A sum of squares for two coupled anharmonic coordinates

(a) A particle in two dimensions has H = −∇² + V with V = 9x⁴ + x³y/4 + y⁴/4 (ħ²/2m = 1). E₀ is its lowest energy. Enclose E₀ between a sum of squares and a Gaussian.
(b) As in (a), with V = 9x⁴ + 2x³y + y⁴/4.
(c) As in (a), with V = 9x⁴ + 4x³y + y⁴/4.

Bounds are rounded outwards (lower ones down, upper ones up). Gaps and percentages come from the rounded numbers as printed.

(a) For any real vector field W, H = ΣAᵢ†Aᵢ + U with Aᵢ = ∂ᵢ + Wᵢ and U = V + div W − |W|². So E₀ ≥ min U.

W = (2x/3, 2y/3) has div W = 4/3 and |W|² = 4x²/9 + 4y²/9, so
  U = 9x⁴ + x³y/4 + y⁴/4 − 4x²/9 − 4y²/9 + 4/3
    = 9(x² + xy/72 − y²/18 − 13/162)² + (2/9)(xy/32 + y² − 85/72)² + (511/512)(xy + 4/219)² + x² + 5708/5913
and E₀ ≥ 5708/5913 > 0.96.

W = (2x, y/2) has div W = 5/2 and |W|² = 4x² + y²/4, so
  U = 9x⁴ + x³y/4 + y⁴/4 − 4x² − y²/4 + 5/2
    = 9(x² + xy/72 − y²/36 − 2/9)² + (35/144)(xy/70 + y² − 26/35)² + (279/560)(xy + 17/279)² + 8569/4464
and E₀ ≥ 8569/4464 > 1.91.

Upper bound. Let ψ² be Gaussian with covariance C = [[α, κ], [κ, β]] and mean 0, so that its kinetic energy is tr C⁻¹/4. Here ⟨V⟩ = 27α² + 3ακ/4 + 3β²/4. With α = 1/6, β = 1/2 and κ = 0, E₀ ≤ (3/2 + 1/2) + (3/4 + 3/16) = 47/16 < 2.94.

So 1.91 ≤ E₀ ≤ 2.94, a gap of 36% of the zero-point energy. Numerically (uncertified) E₀ ≈ 2.873. On the same scale the lower bounds 0.96 and 1.91 miss it by 67% and 34%, and the upper by 2.3%.

(b) W = (2x/3, 2y/3) has div W = 4/3 and |W|² = 4x²/9 + 4y²/9, so
  U = 9x⁴ + 2x³y + y⁴/4 − 4x²/9 − 4y²/9 + 4/3
    = 9(x² + xy/9 − y²/18 − 2/81)² + (2/9)(xy/4 + y² − 19/18)² + (7/8)(xy + 2/21)² + 608/567
and E₀ ≥ 608/567 > 1.07.

W = (2x, y/2) has div W = 5/2 and |W|² = 4x² + y²/4, so
  U = 9x⁴ + 2x³y + y⁴/4 − 4x² − y²/4 + 5/2
    = 9(x² + xy/9 − y²/18 − 2/9)² + (2/9)(xy/4 + y² − 17/16)² + (7/8)(xy + 9/28)² + 12/7
and E₀ ≥ 12/7 > 1.71.

W = (2x + y/12, x/12 + 2y/3) has div W = 8/3 and |W|² = 577x²/144 + 4xy/9 + 65y²/144, so
  U = 9x⁴ + 2x³y + y⁴/4 − 577x²/144 − 4xy/9 − 65y²/144 + 8/3
    = 9(x² + xy/9 − y²/72 − 577/2592)² + (143/576)(8xy/143 + y² − 5257/5148)² + (79/572)(xy + 25/237)² + 133799/68256
and E₀ ≥ 133799/68256 > 1.96.

Upper bound. Here ⟨V⟩ = 27α² + 6ακ + 3β²/4. With α = 1/6, β = 1/2 and κ = 0, E₀ ≤ (3/2 + 1/2) + (3/4 + 3/16) = 47/16 < 2.94.

So 1.96 ≤ E₀ ≤ 2.94, a gap of 34% of the zero-point energy. Numerically (uncertified) E₀ ≈ 2.860. On the same scale the lower bounds 1.07, 1.71 and 1.96 miss it by 63%, 40% and 31%, and the upper by 2.8%.

(c) W = (x/2, y/2) has div W = 1 and |W|² = x²/4 + y²/4, so
  U = 9x⁴ + 4x³y + y⁴/4 − x²/4 − y²/4 + 1
    = 9(x² + 2xy/9 − y²/18 − 1/72)² + (2/9)(xy/2 + y² − 19/32)² + (1/2)(xy + 3/16)² + 231/256
and E₀ ≥ 231/256 > 0.90.

W = (3x/2, y/2) has div W = 2 and |W|² = 9x²/4 + y²/4, so
  U = 9x⁴ + 4x³y + y⁴/4 − 9x²/4 − y²/4 + 2
    = 9(x² + 2xy/9 − y²/18 − 1/8)² + (2/9)(xy/2 + y² − 27/32)² + (1/2)(xy + 11/16)² + 375/256
and E₀ ≥ 375/256 > 1.46.

W = (2x + y/5, x/5 + 3y/5) has div W = 13/5 and |W|² = 101x²/25 + 26xy/25 + 2y²/5, so
  U = 9x⁴ + 4x³y + y⁴/4 − 101x²/25 − 26xy/25 − 2y²/5 + 13/5
    = 9(x² + 2xy/9 − y²/36 − 101/450)² + (35/144)(8xy/35 + y² − 922/875)² + (3/70)(xy − 22/75)² + 3512/1875
and E₀ ≥ 3512/1875 > 1.87.

Upper bound. Here ⟨V⟩ = 27α² + 12ακ + 3β²/4. With α = 1/6, β = 2/3 and κ = −1/15, E₀ ≤ (25/16 + 25/64) + (3/4 − 2/15 + 1/3) = 929/320 < 2.91.

So 1.87 ≤ E₀ ≤ 2.91, a gap of 37% of the zero-point energy. Numerically (uncertified) E₀ ≈ 2.815. On the same scale the lower bounds 0.90, 1.46 and 1.87 miss it by 68%, 48% and 34%, and the upper by 3.4%.